A bound from hypervirial identities for a three-term power-law potential in three dimensions

A particle in three dimensions has H = −∇² + V with V = 2r⁴ + r + 10/r (ħ²/2m = 1). E₀ is its lowest energy with angular momentum ℓ = 3. Bound E₀ from below using only the relations between the moments of an eigenstate.

Bounds are rounded outwards (lower ones down, upper ones up). Gaps and percentages come from the rounded numbers as printed.

Writing ψ = r³Yf(r), with Y a spherical harmonic, makes f a radial function in 9 dimensions, with ∇²f = f″ + 8f′/r and weight r⁸.

In an eigenstate the commutator of H with rⁿ⁺¹ d/dr averages to zero. Eliminating f′² by the equation of motion leaves E⟨rⁿ⟩ = ⟨rⁿV + rⁿ⁺¹V′/(2n + 2)⟩ − (n(n − 7)(n + 7)/(4(n + 1)))⟨rⁿ⁻²⟩. A combination of these reads E⟨w⟩ = ⟨wU⟩, and if its weight w(r) is positive then E ≥ inf U.

Here
  n = 1: E⟨r⟩ = ⟨4r⁵ + 5r²/4 + 15/2 + 6/r⟩
The weight w = r gives wU = 4r⁵ + 5r²/4 + 15/2 + 6/r, and
  r²(U − 37/2) = 4r⁶ + 5r³/4 − 37r²/2 + 15r/2 + 6 = r(r − 1)²(4r³ + 8r² + 12r + 69/4) + 4(r − 39/32)² + 15/256 ≥ 0
so E₀ ≥ 37/2 = 18.5.

Upper bound. The mean energy of any trial state is at least E₀. The state f = e^(−a²r²/2) has ⟨rⁿ⁺²⟩/⟨rⁿ⟩ = (n + 9)/(2a²) and ⟨r⟩ = 128/(35√π·a), and kinetic energy 9a²/2. So ⟨H⟩ = 9a²/2 + 99/(2a⁴) + 128/(35√π·a) + 64a/(7√π), which has a minimum near a = 1.60, and a = 5/3 gives E₀ ≤ 25/2 + 8019/1250 + 384/(175√π) + 320/(21√π) < 28.76.

So 18.50 ≤ E₀ ≤ 28.76, a gap of 67% of the height above the bottom of the well (15.3). Numerically (uncertified) E₀ ≈ 28.303. On the same scale the lower bound misses it by 64%, and the upper by 3.0%.